Making a bootstrap see the offset charge of a loop of three Josephson junctions

Superconducting islands 1 and 2 and the ground, 0, are joined by the junctions 1–0, 1–2 and 2–0. A junction of the default area, 1, has capacitance C and Josephson energy 0.25, in units of e²/2C. A further capacitance 2C joins each of 1–0 and 2–0. H = 4(n − g)ᵀc⁻¹(n − g) + V, where c is the capacitance matrix in units of C, nⱼ = −i ∂/∂φⱼ counts Cooper pairs, with no cut-off, the offset charges are g = (0.25, 0.25), and
  V = −0.25 cos φ₁ − 0.25 cos φ₂ − 0.25 cos(φ₁ − φ₂).
Bound the ground energy E₀.

Bounds, including those on the charging energy, ε and the shift, are rounded outwards (lower ones down, upper ones up). Gaps and percentages come from the printed numbers.

Here c = [4, −1; −1, 4], so the charging energy at g = 0 is (16n₁² + 8n₁n₂ + 16n₂²)/15. With the offsets it is (32n₁² + 16n₁n₂ + 32n₂² − 20n₁ − 20n₂ + 5)/30. With uⱼ = exp(iφⱼ), n − g has the same commutators as n, so squares alone can't prove more than the ground energy at g = 0. But charges are integers, which makes each of these products P nonnegative:
  n₁(n₁ − 1), n₂(n₂ − 1), (n₁ + n₂)(n₁ + n₂ − 1), (n₁ − n₂)(n₁ − n₂ − 1)

Subtracting
  0.1n₁(n₁ − 1) + 0.1n₂(n₂ − 1) + 0.3(n₁ + n₂)(n₁ + n₂ − 1)
leaves the charging energy (20n₁² − 2n₁n₂ + 20n₂² − 8n₁ − 8n₂ + 5)/30, which is at least 0.1105 for all real n. Its offset can only raise the energy, so E₀ ≥ 0.1105 + min ε, where ε is the local energy of any exp F under (10n₁² − n₁n₂ + 10n₂²)/15 + V. Take
  F = 0.32 cos φ₁ + 0.32 cos φ₂ + 0.12 cos(φ₁ − φ₂)
  ∂₁F = −0.32 sin φ₁ − 0.12 sin(φ₁ − φ₂)
  ∂₂F = −0.32 sin φ₂ + 0.12 sin(φ₁ − φ₂)
  ε = (−2938 − 2383 cos φ₁ − 2383 cos φ₂ + 1280 cos 2φ₁ − 128 cos(φ₁ + φ₂) − 2947 cos(φ₁ − φ₂) + 1280 cos 2φ₂ + 1008 cos(2φ₁ − φ₂) + 1008 cos(φ₁ − 2φ₂) + 378 cos(2φ₁ − 2φ₂))/37500
A sum of squares proves ε ≥ −0.23, so E₀ ≥ −0.1195. With more harmonics,
  F = 0.38 cos φ₁ + 0.38 cos φ₂ − 0.01 cos 2φ₁ + 0.16 cos(φ₁ − φ₂) − 0.01 cos 2φ₂ − 0.01 cos(2φ₁ − φ₂) − 0.01 cos(φ₁ − 2φ₂)
  ε = (−34440 − 9322 cos φ₁ − 9322 cos φ₂ + 7276 cos 2φ₁ − 185 cos(φ₁ + φ₂) − 3240 cos(φ₁ − φ₂) + 7276 cos 2φ₂ − 1520 cos 3φ₁ + 32 cos(2φ₁ + φ₂) + 2292 cos(2φ₁ − φ₂) + 32 cos(φ₁ + 2φ₂) + 2292 cos(φ₁ − 2φ₂) − 1520 cos 3φ₂ + 40 cos 4φ₁ − 2230 cos(3φ₁ − φ₂) − 4 cos(2φ₁ + 2φ₂) + 3708 cos(2φ₁ − 2φ₂) − 2230 cos(φ₁ − 3φ₂) + 40 cos 4φ₂ + 82 cos(4φ₁ − φ₂) − 964 cos(3φ₁ − 2φ₂) − 964 cos(2φ₁ − 3φ₂) + 82 cos(φ₁ − 4φ₂) + 52 cos(4φ₁ − 2φ₂) + 85 cos(3φ₁ − 3φ₂) + 52 cos(2φ₁ − 4φ₂))/300000
Now ε ≥ −0.176, so E₀ ≥ −0.0655. On the charge states (−1, 1), (0, 0), (0, 1), (1, −1), (1, 0),
  H = [53/30, −0.125, −0.125, 0, 0; −0.125, 1/6, −0.125, −0.125, −0.125; −0.125, −0.125, 17/30, 0, −0.125; 0, −0.125, 0, 53/30, −0.125; 0, −0.125, −0.125, −0.125, 17/30],
and the vector (0.1, 1, 0.35, 0.1, 0.35) gives E₀ ≤ 0.054.

Level L imposes ⟨O†O⟩ ≥ 0 on products of up to L of V's exponentials, or up to L − 1 and one charge, and ⟨O†PO⟩ ≥ 0 on products of up to L − 1. The duals are checked exactly. The gap is the distance to the best upper bound, relative to the shift E₀(g) − E₀(0) ≈ 0.120.

L | free moments | lower bound without P | with P | gap | seconds
1 | 20 | −0.17 | −0.11 | 1.2 | 0.04
2 | 98 | −0.0935 | 0.0228 | 0.051 | 0.5
3 | 248 | −0.09150 | 0.02882 | 0.0010 | 9

A trial state with all |nⱼ| ≤ 15 gives E₀ ≤ 0.02894. At g = 0, the last bound without P and a similar trial state put E₀(0) in [−0.09150, −0.09146], so the shift lies in [0.12028, 0.12044]. At level 2 the heaviest term with P is about 0.31 O†PO, with P = n₁(n₁ − 1) and O ≈ 1 − 0.1u₁ + 0.1u₂ + 0.1u₂⁻¹ − 0.1u₁⁻¹ − 0.1u₁⁻¹u₂, rounded to tenths and without any smaller terms.

kept at level 2 (selected cases) | lower bound | part of the full gain
no P | −0.0935 | 0%
only ⟨P⟩ ≥ 0 | −0.0283 | 56.1%
only single islands' P | 0.0183 | 96.1%
only P = n₁(n₁ − 1) | −0.0456 | 41.2%
only P = n₂(n₂ − 1) | −0.0456 | 41.2%
only P = (n₁ + n₂)(n₁ + n₂ − 1) | −0.0095 | 72.2%
everything | 0.0228 | 100%

The last optimum without P has ⟨n⟩ = g, and its least ⟨P⟩ is ⟨(n₁ + n₂)(n₁ + n₂ − 1)⟩ = −0.18, which no integer charge allows.

As the first offset varies, with the products P shifted to follow it:

g₁ | E₀, from level 2 and a trial state
0 | [−0.0431, −0.0393]
0.2 | [0.0040, 0.0097]
0.4 | [0.0730, 0.0787]
0.6 | [0.0374, 0.0426]
0.8 | [−0.0299, −0.0255]